Choosing N-representability conditions beyond P, Q and G: 9 electrons in 8 orbitals of HC≡C···F···NH₂ with F 2.53 Å from C2 and 1.38 Å from N

The reacting complex HC≡C···F···NH₂, with F 2.53 Å from C2 and 1.38 Å from N, in a straight line. Its heavy atoms lie in the xy plane. Bond lengths in Å: C2–C3 1.19. We keep 9 electrons in 8 atom-centred combinations of ROHF/6-31G* orbitals of the doublet, and freeze the other 22. They are 1 = sp(F→N), 2 = sp(N→F), 3 = pz(F), 4 = pz(C2), 5 = pz(C3), 6 = p(C2), 7 = p(C3), 8 = sp(C2).

H = Σ h_pq E_pq + ½ Σ (pq|rs)(E_pq E_rs − δ_qr E_ps), where E_pq = a_p†a_q + b_p†b_q, and a and b annihilate up and down electrons. Our bounds are for this finite model, defined by these rounded integrals, with h_pq = h_qp, (pq|rs) = (qp|rs) = (rs|pq) and all others zero. All energies are in millihartree.
h11 = −4154, h22 = −2601, h33 = −3828, h44 = −2867, h55 = −2431, h66 = −2867, h77 = −2431, h88 = −3116, h12 = −417, h18 = 4, h28 = 7, h34 = 6, h35 = −3, h45 = −156, h67 = −156, h68 = 2, h78 = −1
(11|11) = 1108, (11|22) = 530, (11|33) = 874, (11|44) = 196, (11|55) = 135, (11|66) = 196, (11|77) = 135, (11|88) = 236, (22|22) = 851, (22|33) = 428, (22|44) = 142, (22|55) = 107, (22|66) = 143, (22|77) = 107, (22|88) = 161, (33|33) = 906, (33|44) = 202, (33|55) = 138, (33|66) = 202, (33|77) = 138, (33|88) = 243, (44|44) = 634, (44|55) = 359, (44|66) = 568, (44|77) = 349, (44|88) = 568, (55|55) = 628, (55|66) = 349, (55|77) = 562, (55|88) = 318, (66|66) = 634, (66|77) = 359, (66|88) = 568, (77|77) = 627, (77|88) = 318, (88|88) = 677
(12|12) = 16, (13|13) = 71, (18|18) = 1, (23|23) = 5, (38|38) = 1, (45|45) = 7, (46|46) = 33, (47|47) = 1, (48|48) = 63, (56|56) = 1, (57|57) = 33, (58|58) = 8, (67|67) = 7, (68|68) = 63, (78|78) = 8
(11|12) = 5, (11|18) = 18, (11|28) = −2, (11|34) = −5, (11|35) = 2, (11|45) = −3, (11|67) = −3, (22|12) = 22, (22|18) = 6, (22|34) = −2, (22|35) = 1, (22|45) = −1, (22|67) = −1, (33|12) = −8, (33|18) = 13, (33|28) = −2, (33|34) = −5, (33|35) = 2, (33|45) = −3, (33|67) = −3, (44|12) = −3, (44|18) = 2, (44|28) = −4, (44|34) = −1, (44|45) = −7, (44|67) = −7, (55|12) = −1, (55|18) = 1, (55|34) = −1, (55|45) = −7, (55|67) = −7, (66|12) = −3, (66|18) = 2, (66|28) = −4, (66|34) = −1, (66|45) = −7, (66|67) = −7, (77|12) = −1, (77|18) = 1, (77|34) = −1, (77|45) = −7, (77|67) = −7, (88|12) = −4, (88|28) = −5, (88|45) = −17, (88|67) = −17
(13|14) = −1, (13|23) = 3, (13|38) = −2, (23|48) = 1, (24|48) = −1, (26|68) = −1, (45|67) = 5, (46|57) = 5, (47|56) = 1, (48|58) = −10, (68|78) = −10

How cheaply can we bound the energy E of the lowest doublet to within 1.5? The variational 2-RDM (two-electron reduced density matrix) lower bound, or bootstrap, is a semidefinite program. Its unknowns are the one- and two-body moments (expectation values), and it minimizes ⟨H⟩ under conditions that the true state meets. The moments that it finds, the minimizer, need not be those of any state. They can be taken real, and averaged over spin rotations and the changes of orbitals' signs that leave H unchanged. For an open shell, averaging over rotations makes the program smaller but the bound weaker. We start with the sum rules ⟨N⟩ = 9, ⟨E_pq N⟩ = 9⟨E_pq⟩ and ⟨S²⟩ = ¾, and with ⟨O†O⟩ ≥ 0 for every O that removes two electrons (the P condition), adds two (Q) or moves one (G). At each step we try further conditions, going on to larger ones, up to a limit, if none gains much. We shortlist them by their results, and from that list keep the cheapest that meets the target, or else the cheapest that gains at least two thirds as much as the best.

For orbital 1, say, α1 = a1†a1, β1 = b1†b1, α1′ = 1 − α1, n1 = E11, q1 = n1 − 1, S1 is its spin, and s1 projects on single occupation. A configuration lists the number of electrons in each orbital. The upper bound comes from a trial state, here the lowest doublet eigenvector, at −17829.67. Its main configurations, with their weights rounded down, are 11211111 23.7%, 20211111 14.6%, 11211021 6.3%, 11202111 6.3%, 11220111 5.7%, 11211201 5.6%. Numbers are computed in floating point unless they are called proved. Proved bounds are rounded outwards. Unproved energies and gains can be off by 1 in their last digit, as we round them so that they add up. Working uses the printed numbers, an expectation value given without working uses the unrounded moments, and a 0 may be a small number rounded.

Step 1. P, Q and G give −17842.58, which leaves a gap of 12.91. We show a few of the moments, rounded, in units of 10⁻³. We mostly pick ones that differ a lot from the trial state's, or that a test below depends on.
moment | meaning | trial state | minimizer
q8 | excess electrons in sp(C2) | −1 | 30
S4·S5 | spin correlation of pz(C2) and pz(C3) | −460 | −475
S4·S8 | spin correlation of pz(C2) and sp(C2) | 72 | 102
S6·S7 | spin correlation of p(C2) and p(C3) | −460 | −475
S6·S8 | spin correlation of p(C2) and sp(C2) | 72 | 102
E84² | a pair from pz(C2) to sp(C2) | 0 | −14
E86² | a pair from p(C2) to sp(C2) | 0 | −14
Against the trial state, the minimizer changes the terms of H that move no electrons by −24.7. Among the others, it saves most on moving a pair from pz(C2) to sp(C2) (−0.9), then a pair from p(C2) to sp(C2) (−0.9), then an electron from sp(F→N) to sp(C2) (−0.7).

Erdahl's T1 condition is ⟨O†O + OO†⟩ ≥ 0 for any sum O of products of three annihilators. The three-body terms cancel. T2 is like T1, but for products of a creator followed by two annihilators. The negative eigenvalues of the whole T1 matrix, over spin orbitals, add up to −362 in those units, with most weight on products of the orbitals 458 (11%), 678 (11%), 478 (5%) and 568 (5%). Those of T2 add up to −1470, led by 6†67 (3%), 4†48 (2%), 6†68 (2%) and 4†45 (2%).

To find the numbered tests, we scan thousands of simple inequalities at the minimizer, and pick a few that it breaks, favouring short ones with a large estimated gain.

(1) W = 5 S6·S7 − 3 S6·S8 vanishes unless p(C2) has an unpaired electron. If only orbital 7 has one too, W ≥ −15/4, and if only 8 has, W ≥ −¾. If both have, W is ½ in the quartet and −4 or 3 in the doublets. So W ≥ −4 s6.
⟨4 s6 + 5 S6·S7 − 3 S6·S8⟩ = 4(647) + 5(−475) − 3(102) = −93, which is impossible. The trial state gives 22. Mixing in 93/115 ≈ 81% of the trial state would repair it, so alone it can close at most that much of the gap.

(2) This tests the spins and occupations of pz(C2), pz(C3) and sp(C2) with the T1 operators u = a4a5b8 and v = b4a5a8, writing (u,v) for ⟨u†v + vu†⟩.
(u,u) = ⟨α4α5β8 + α4′α5′β8′⟩ = ⟨¼ + ¼ q4q5 + ¼ q4q8 + ¼ q5q8 + ⅓ S4·S5 − ⅓ S4·S8 − ⅓ S5·S8⟩ = 250 + ¼(−347) + ¼(−14) + ¼(0) + ⅓(−475) − ⅓(102) − ⅓(−104) ≈ 2.1
(v,v) = ⟨β4α5α8 + β4′α5′α8′⟩ = ⟨¼ + ¼ q4q5 + ¼ q4q8 + ¼ q5q8 − ⅓ S4·S5 − ⅓ S4·S8 + ⅓ S5·S8⟩ = 250 + ¼(−347) + ¼(−14) + ¼(0) − ⅓(−475) − ⅓(102) + ⅓(−104) ≈ 249
(u,v) = ⟨−a4†b8†b4a8⟩ = ⟨⅔ S4·S8⟩ = ⅔(102) = 68
For O = 7u − 2v, (O,O) = 49(2.1) + 4(249) − 28(68) ≈ −805, which is impossible. The trial state gives 177.

T2′ extends T2 by letting each of its two squares add its own single annihilators, on any of the same orbitals, to O.
(3) This tests the spins and occupations of pz(C2), pz(C3) and sp(C2) with the T2′ operators u = E48a4, v = a5E58 and w = n4a8.
(u,u) = ⟨½ + ½ q4 + ½ s4 − 2 S4·S8⟩ = 500 + ½(−27) + ½(647) − 2(102) = 606
(v,v) = ⟨½ − ½ q5 + ½ s5 − 2 S5·S8⟩ = 500 − ½(11) + ½(652) − 2(−104) = 1028.5
(w,w) = ⟨2 + 2 q4 − s4⟩ = 2000 + 2(−27) − 647 = 1299
(u,v) = ⟨−¼ − ¼ q4 + ¼ q5 + ¼ q4q5 + S4·S5⟩ = −250 − ¼(−27) + ¼(11) + ¼(−347) + (−475) ≈ −802
(u,w) = ⟨−1 − q4 + ½ s4⟩ = −1000 − (−27) + ½(647) = −649.5
(v,w) = ⟨½ + ½ q4 − ½ q5 − ½ q4q5⟩ = 500 + ½(−27) − ½(11) − ½(−347) = 654.5
For O = 5u + 3v + w, (O,O) = 25(606) + 9(1028.5) + 1299 + 30(−802) + 10(−649.5) + 6(654.5) = −922.5, which is impossible. The trial state gives 308.

Braces limit O to some orbitals. Three sets in braces give the orbitals for each of O's three factors. We can ask that a few orbitals have a positive reduced density matrix, with only the electron numbers and spins that the other orbitals can complete. Its higher moments are new unknowns, shared with any other condition on those orbitals.
A condition's cost is its number of Lagrange multipliers: one for an equation or inequality, and r(r + 1)/2 for each spin block with r rows, which makes 6304 for P, Q and G. Its least eigenvalue is that of its matrix at the current minimizer, in the moments' units, with a row for each distinct product of operators. Its gain is the rise in the bound when we add it and solve again. A density matrix has a row for each allowed state. Higher moments are chosen to make the least eigenvalue as large as possible, even where kept conditions share them.
To search for good orbitals for a type of condition, we estimate the gains of many choices, solve with up to three of the most promising, and list the best. Other candidates may just take the orbitals of a numbered test. In all we solve with 12 conditions, and list 8.
condition | cost | least eigenvalue | gain
(1) alone | 1 | – | 0.80
T2′ on {1,2} | 81 | 0.17 | 0.00
density matrix of {4,5,8} | 105 | −1.7 | 3.50
T1 on {4,6}{5,8}{7,8} | 126 | −19 | 7.29
T2 on {4,5,6,7}†{8}{6,7} | 172 | −20 | 2.75
T1 on {1,6,7,8} | 220 | −19 | 3.24
(1) for every choice of orbitals | 336 | – | 1.74
(2) for every choice of orbitals | 336 | – | 4.65
We keep T1 on {4,6}{5,8}{7,8}, and the gap falls to 5.62.

Step 2. The unit is now 10⁻⁴.
moment | meaning | trial state | minimizer
q8 | excess electrons in sp(C2) | −13 | 257
s8 | sp(C2) singly occupied | 9959 | 9685
q2q8 | excess electrons in sp(N→F) times excess electrons in sp(C2) | −16 | −102
S2·S8 | spin correlation of sp(N→F) and sp(C2) | 37 | 148
E81 | an electron from sp(F→N) to sp(C2) | −609 | −700

The negative eigenvalues of T1 add up to −3413, led by 246 (5%), 128 (5%), 257 (5%) and 157 (5%). Those of T2 add up to −12504, led by 7†26 (2%), 6†17 (2%), 5†26 (1%) and 2†57 (1%).

(4) X = q1 + q2 + q8, the electrons in sp(F→N), sp(N→F) and sp(C2) less 3, takes integer values, so X² ≥ X.
⟨X⟩ = ⟨q1 + q2 + q8⟩ = 2651 + (−2612) + 257 = 296
⟨X²⟩ = ⟨3 − s1 − s2 − s8 + 2 q1q2 + 2 q1q8 + 2 q2q8⟩ = 30000 − 5674 − 5691 − 9685 + 2(−4281) + 2(9) + 2(−102) = 202
⟨½X(X − 1)⟩ = ½(202) − ½(296) = −47, which is impossible. The trial state gives 2.3.

(5) Let T = S1 + S2, the spin of sp(F→N) and sp(N→F), and R = S − T. They must couple to spin ½, so T·S = ½(S² + T² − R²) is 0 if T² = 0, and otherwise has these ranges: T² = ¾, −¼ to ¾; T² = 2, −½ to 1. So T² − T·S ≥ 0.
⟨T·R⟩ = ⟨S1·S3 + S1·S4 + S1·S5 + S1·S6 + S1·S7 + S1·S8 + S2·S3 + S2·S4 + S2·S5 + S2·S6 + S2·S7 + S2·S8⟩ = 0 + (−2) + 20 + (−7) + 20 + (−87) + 0 + 22 + (−7) + 25 + (−6) + 148 = 126
With T·S = T² + T·R, ⟨T² − T·S⟩ = ⟨−T·R⟩ = −126, which is impossible. The trial state gives 0.9.

(6) An odd number of electrons in sp(F→N), sp(N→F) and sp(C2) leaves a net spin. With Y = q1 + q2 + q8 and T = S1 + S2 − S8, Y + 2Tz is odd, so its square is at least 1, and averaging over rotations gives 3Y² + 4T² ≥ 3.
⟨Y²⟩ = ⟨3 − s1 − s2 − s8 + 2 q1q2 + 2 q1q8 + 2 q2q8⟩ = 30000 − 5674 − 5691 − 9685 + 2(−4281) + 2(9) + 2(−102) = 202
⟨T²⟩ = ⟨¾ s1 + ¾ s2 + ¾ s8 + 2 S1·S2 − 2 S1·S8 − 2 S2·S8⟩ = ¾(5674) + ¾(5691) + ¾(9685) + 2(−4235) − 2(−87) − 2(148) = 7195.5
⟨3Y² + 4T² − 3⟩ = 3(202) + 4(7195.5) − 30000 = −612, which is impossible. The trial state gives 31.

We solve with 12 conditions, and list 8.
condition | cost | least eigenvalue | gain
(5) alone | 1 | – | 0.40
(6) alone | 1 | – | 0.08
(5) for every choice of orbitals | 28 | – | 0.40
T1 on {1,2,8} | 37 | −77 | 0.61
T2′ on {3,5} | 81 | −0.07 | 0.00
density matrix of {1,2,8} | 105 | −6.3 | 0.75
density matrices of {1,2,8}, {4,5,8} and {6,7,8} | 315 | −10 | 1.82
T2 on {4,5,6,7}†{8}{4,5,7} | 378 | −98 | 0.35
We keep the density matrices of {1,2,8}, {4,5,8} and {6,7,8}, and the gap falls to 3.80.

Step 3.
moment | meaning | trial state | minimizer
S1·S7 | spin correlation of sp(F→N) and p(C3) | 3 | 28
S2·S8 | spin correlation of sp(N→F) and sp(C2) | 37 | 70
S4·S7 | spin correlation of pz(C2) and p(C3) | −376 | −470
S5·S6 | spin correlation of pz(C3) and p(C2) | −376 | −470
E81 | an electron from sp(F→N) to sp(C2) | −609 | −671

The negative eigenvalues of T1 add up to −3239, led by 246 (6%), 157 (6%), 257 (6%) and 146 (5%). Those of T2 add up to −13622, led by 6†17 (2%), 7†26 (2%), 6†27 (2%) and 7†16 (2%).

(7) Let T = S1 + S2 + S3, the spin of sp(F→N), sp(N→F) and pz(F), and R = S − T. They must couple to spin ½, so T·S = ½(S² + T² − R²) is 0 if T² = 0, and otherwise has these ranges: T² = ¾, −¼ to ¾; T² = 2, −½ to 1; T² = 15/4, −¾ to 5/4. So T² − T·S ≥ 0.
⟨T·R⟩ = ⟨S1·S4 + S1·S5 + S1·S6 + S1·S7 + S1·S8 + S2·S4 + S2·S5 + S2·S6 + S2·S7 + S2·S8 + S3·S4 + S3·S5 + S3·S6 + S3·S7 + S3·S8⟩ = −9 + 10 + (−4) + 28 + (−76) + 23 + 9 + 16 + (−8) + 70 + (−1) + 0 + 2 + 2 + 1 = 63
With T·S = T² + T·R, ⟨T² − T·S⟩ = ⟨−T·R⟩ = −63, which is impossible. The trial state gives 2.7.

Doublet or quartet limits O to that spin.
We solve with 16 conditions, and list 10.
condition | cost | least eigenvalue | gain
(7) alone | 1 | – | 0.30
(7) for every choice of orbitals | 56 | – | 0.30
T2′ on {3,5} | 81 | −0.16 | 0.00
density matrix of {1,2,8} | 105 | 0 | 0.00
quartet T2 on {4,5}†{1,2,7}{2,6,7,8} | 171 | −77 | 0.01
T1 on {4,5,6,7} | 220 | −13 | 0.10
T2 on {1,2}†{4,6,7}{5,6,7} | 484 | −87 | 0.02
T1 on {4,5}{3,5,6,7}{4,5,6,7} | 510 | −13 | 0.11
T1 on {3,4,5,6,7} | 875 | −14 | 0.12
density matrix of {4,6,7,8} | 944 | −0.34 | 1.11
The last addition has cut the gain of the density matrix of {1,2,8} from 0.75 to 0.00. We keep the density matrix of {4,6,7,8}, and the gap falls to 2.69.

Step 4.
moment | meaning | trial state | minimizer
S2·S7 | spin correlation of sp(N→F) and p(C3) | −5 | 25
S4·S7 | spin correlation of pz(C2) and p(C3) | −376 | −462
S5·S6 | spin correlation of pz(C3) and p(C2) | −376 | −459
E81 | an electron from sp(F→N) to sp(C2) | −609 | −672
E72E87 | electrons from sp(N→F) to p(C3) and from p(C3) to sp(C2) | 12 | −619
Against the trial state, the minimizer changes the terms of H that move no electrons by −5.75. Among the others, it saves most on moving an electron from sp(F→N) to sp(C2) (−0.72), then a pair from pz(C2) to sp(C2) (−0.25).

The negative eigenvalues of T1 add up to −3633, led by 157 (5%), 246 (5%), 257 (4%) and 146 (4%). Those of T2 add up to −15261, led by 8†12 (1%), 5†24 (1%), 4†15 (1%) and 7†12 (1%).

(8) This tests the spins and occupations of sp(F→N), sp(N→F) and p(C3) with the T2 operators u = E71a2 and v = E72a1.
(u,u) = ⟨½ + ½ q1q2 − ½ q1q7 − ½ q2q7 − 2 S1·S7⟩ = 5000 + ½(−4312) − ½(89) − ½(−81) − 2(22) = 2796
(v,v) = ⟨½ + ½ q1q2 − ½ q1q7 − ½ q2q7 − 2 S2·S7⟩ = 5000 + ½(−4312) − ½(89) − ½(−81) − 2(25) = 2790
(u,v) = ⟨−¼ − ¼ q1q2 + ¼ q1q7 + ¼ q2q7 − S1·S2 + S1·S7 + S2·S7⟩ = −2500 − ¼(−4312) + ¼(89) + ¼(−81) − (−4222) + 22 + 25 = 2849
For O = u − v, (O,O) = 2796 + 2790 − 2(2849) = −112, which is impossible. The trial state gives 83.

(9) This tests the amplitude for moving an electron from sp(N→F) to sp(C2) with the T1 operators u = a1a2b7, v = a1a7b8 and w = a1b7a8.
(u,u) = ⟨α1α2β7 + α1′α2′β7′⟩ = ⟨¼ + ¼ q1q2 + ¼ q1q7 + ¼ q2q7 + ⅓ S1·S2 − ⅓ S1·S7 − ⅓ S2·S7⟩ = 1
(v,v) = ⟨α1α7β8 + α1′α7′β8′⟩ = ⟨¼ + ¼ q1q7 + ¼ q1q8 + ¼ q7q8 + ⅓ S1·S7 − ⅓ S1·S8 − ⅓ S7·S8⟩ = 2830
(w,w) = ⟨α1β7α8 + α1′β7′α8′⟩ = ⟨¼ + ¼ q1q7 + ¼ q1q8 + ¼ q7q8 − ⅓ S1·S7 + ⅓ S1·S8 − ⅓ S7·S8⟩ = 2774
(u,v) = ⟨a7†b8†b7a2⟩ = ⟨⅙ E82 + ⅙ E82q7 + ⅓ E72E87⟩ = −165
(u,w) = ⟨a8†a2 − a8†a2α1 − a8†a2β7⟩ = ⟨−⅙ E82q1 − ⅓ E82q7 + ⅙ E12E81 − ⅙ E72E87⟩ = −101
(v,w) = ⟨−a7†b8†b7a8⟩ = ⟨⅔ S7·S8⟩ = −564
For O = 20u + v + w, (O,O) = 400(1) + 2830 + 2774 + 40(−165) + 40(−101) + 2(−564) = −5764, which is impossible. The trial state gives 3583.

We solve with 18 conditions, and list 11.
condition | cost | least eigenvalue | gain
(9) with any coefficients | 6 | −15 | 0.04
density matrix of {1,2,7} | 105 | −3.2 | 0.05
T2 on {6,7}†{1,5}{1,2,4} | 308 | −40 | 0.05
T1 on {4,5}{6,7}{1,2,8} | 378 | −93 | 0.05
density matrices of {1,2,7}, {2,7,8}, {3,4,7} and {3,5,7} | 420 | −3.2 | 0.06
T2′ on {1,2,7} | 606 | −31 | 0.04
T1 on {1,2,4,6,8} | 875 | −23 | 0.12
density matrix of {4,5,7,8} | 944 | −0.40 | 1.78
density matrices of {4,5,6,8} and {4,5,7,8} | 1888 | −0.41 | 1.82
T2′ on {2,4,5,7}†{1,2}{1,6,8} | 1921 | −67 | 0.13
T1 on {1,2,4,5,7,8} | 2695 | −89 | 0.20
We keep the density matrix of {4,5,7,8}, and the gap falls to 0.91.

These four additions cost 2329, and meet the target. Leaving out each addition in turn would lose 0.00, 0.17, 1.81 and 1.78. So the density matrices of {1,2,8}, {4,5,8} and {6,7,8}, the costliest that the target can spare, could now be dropped, which would save 315 and leave a gap of 1.08. For comparison, P, Q and G would leave 2.87 with all of T1 at a cost of 15792, or 1.05 with all of T2′ at a cost of 164856.

For the member of the multiplet with Sz = S, which S₊ annihilates, instead of the average over rotations, P, Q and G alone would cost 18200 and leave an energy gap of 4.10.

For the conditions that we kept, the Lagrange multipliers write H as a constant plus terms with nonnegative expectation values (a sum-of-squares certificate, too long to print). Rounding them and the trial state, checking in exact arithmetic and rounding the result outwards proves −17830.59 ≤ E ≤ −17829.67.
Evaluating the certificate in the trial state shows where the remaining gap is, rounded so as to add up: 0.05 in P, 0.10 in Q, 0.53 in G, 0.04 in the density matrices of {1,2,8}, {4,5,8} and {6,7,8}, 0.07 in the density matrix of {4,6,7,8} and 0.12 in the density matrix of {4,5,7,8}. The other condition has under 0.01.